Two protons and two neutrons in the 0f7/2 shell with pairing and a hexadecapole force: bounds on the lowest I = 6, T = 0 level

Two protons and two neutrons occupy one j = 7/2 orbit, a finite basis of 16 states, as in the simplest model of ⁴⁴Ti on a ⁴⁰Ca core. In MeV,
H = −3 n₀ − 0.37 n₁ + 0.33 n₂ + 0.44 n₃ − 0.11 n₄ − 0.45 n₅ + 0.33 n₆ − 0.07 n₇,
where n_J counts the pairs of angular momentum J = 0, …, 7 (isospin 1 for even J, 0 for odd). The pair energies are those of a hexadecapole–hexadecapole attraction, rounded, with a further 2 MeV of attraction for J = 0. Bound E, the lowest of the five levels with total spin I = 6 and isospin T = 0.

Bounds are rounded outwards (lower ones down, upper ones up), and the certificate's collected terms down. Gaps and percentages come from the printed numbers.

⟨H⟩ depends only on the mean n_J ≥ 0, so minimizing it under any conditions that every state obeys bounds E from below. There are 4·3/2 = 6 pairs, so E ≥ 6·(−3) = −18. Written as a sum over pairs, T² fixes Y = n₀ + n₂ + n₄ + n₆ at T(T + 1)/2 + 3·4·2/8 = 3. Likewise I² fixes X = 2 n₁ + 6 n₂ + 12 n₃ + 20 n₄ + 30 n₅ + 42 n₆ + 56 n₇ at I(I + 1) + 4·2·j(j + 1) = 42 + 126 = 168. These sum rules give −9.21, at n₀ = 3 and n₇ = 3.

The square of the rank-k multipole operator (k = 2, …, 7) can't be negative. Recoupled into pairs, it is G_k = 4 + 2 Σ R_k(J) n_J ≥ 0, with R_k(J) = −8(−1)^J{7/2 7/2 J; 7/2 7/2 k} (a 6j symbol). The isovector one (k ≥ 1) is G′_k = 12 + 2 (Σ_(J even) − 3 Σ_(J odd)) R_k(J) n_J ≥ 0. The SO(5) quasi-spin Casimir gives n₀ = [(4 − v)(18 − v)/4 + t(t + 1)]/8 at seniority v and reduced isospin t. State counting allows (v, t) = (2, 1) and (4, 0), with n₀ = 5/4 and 0, so n₀ ≤ 5/4.

Of these 14 inequalities the minimum violates five. Each step imposes the violated one that raises the bound most. Only the closest runners-up are named.
1. Imposing n₀ ≤ 5/4 gives E ≥ −4.67, at n₀ = 5/4, n₄ = 7/4, n₅ = 35/26 and n₇ = 43/26. In its place, G′₁ (which was −8.0) would give −7.18, G₇ (which was −2.0) would give −7.28 and G₅ (which was −1.9) would give −7.42.
Now all 14 hold. For a certificate, subtract the conditions with rounded multipliers, collect terms, and give all 6 pairs the lowest coefficient:
H ≥ H − 2.6 (5/4 − n₀) − 0.486 (Y − 3) − 0.0146 (X − 168)
≥ 0.660 − 0.886 n₀ − 0.400 n₁ − 0.244 n₂ + 0.264 n₃ − 0.888 n₄ − 0.888 n₅ − 0.770 n₆ − 0.888 n₇
≥ 0.660 − 6·0.888 ≥ −4.67.
Leaving out one group at a time, the linear program falls to −6.75 without seniority, and can spare the G′_k, the even-rank G_k or the odd-rank G_k.

Trial states in this sector bound E from above. One of greatest G₂, with n_J ≈ 0.77, 0.51, 0.67, 0.73, 0.21, 0.21, 1.35, 1.56, gives E ≤ −1.73. The best I = 6, T = 0 vector in 30 determinants (10 ms), with n_J ≈ 1.18, 0.24, 0.05, 0.47, 0.47, 1.18, 1.29, 1.12, gives E ≤ −3.64. The best vector's excess of 1.03 MeV over −4.67 comes from the certificate's terms (multiplier times value in the unrounded state), led by 1.152·0.467 for n₃ (52%), 2.6·0.0671 for (5/4 − n₀) (17%), 0.118·1.29 for n₆ (15%), 0.488·0.238 for n₁ (11%) and 0.644·0.0542 for n₂ (3%). The other 2% is rounding and smaller terms.

For O of the form a†a†a† (T1) or a†a†a (T2), the three-body terms of O†O + OO† ≥ 0 cancel, which leaves 37 matrix conditions on the n_J, of size ≤ 8. Step 1 violates five, above all T2 at rank 7/2 and isospin 1/2. That one implies −52 n₀ + 286 n₁ − 5 n₂ + 124 n₃ + 28 n₄ + 29 n₅ + 58 n₆ − 51 n₇ ≥ 0, where step 1 has −61, and this cut alone gives −4.59. With all 37, a minimum (uncertified) has n_J ≈ 1.25, 0.00, 0.00, 0.00, 0.95, 2.03, 0.80, 0.97.
conditions | E ≥ | gap | time
sum rules | −9.21 | 159% | <1 ms
linear program | −4.67 | 29% | 2 ms
+ T1 | −4.67 | 29% | 30 ms
+ T2 | −4.57 | 26% | 80 ms
Gaps to the upper bound are shares of the 3.51 MeV of binding below −0.13, the mean energy of all T = 0 states. So −4.57 ≤ E ≤ −3.64 MeV, with the lower bound from the T2 row, whose own certificate isn't printed.

Nearby spins have these numbers of levels, two lower bounds and upper bound.
I | levels | linear program | + T1, T2 | E ≤
2 | 4 | −5.20 | −5.13 | −3.51
3 | 2 | −1.65 | −1.47 | −0.15
4 | 5 | −4.99 | −4.97 | −4.51
5 | 2 | −1.53 | −1.38 | −0.27
6 | 5 | −4.67 | −4.57 | −3.64
7 | 2 | −1.22 | −1.20 | 0.22
8 | 3 | −0.98 | −0.96 | −0.66
9 | 1 | −0.68 | −0.64 | −0.15
A further trial vector, of unrestricted spin, puts the lowest T = 0 level at or below −7.16. Run on all 11 possible spins, listed or not, the linear program proves that it has I = 0, the least bound among the rest being −5.20 at I = 2.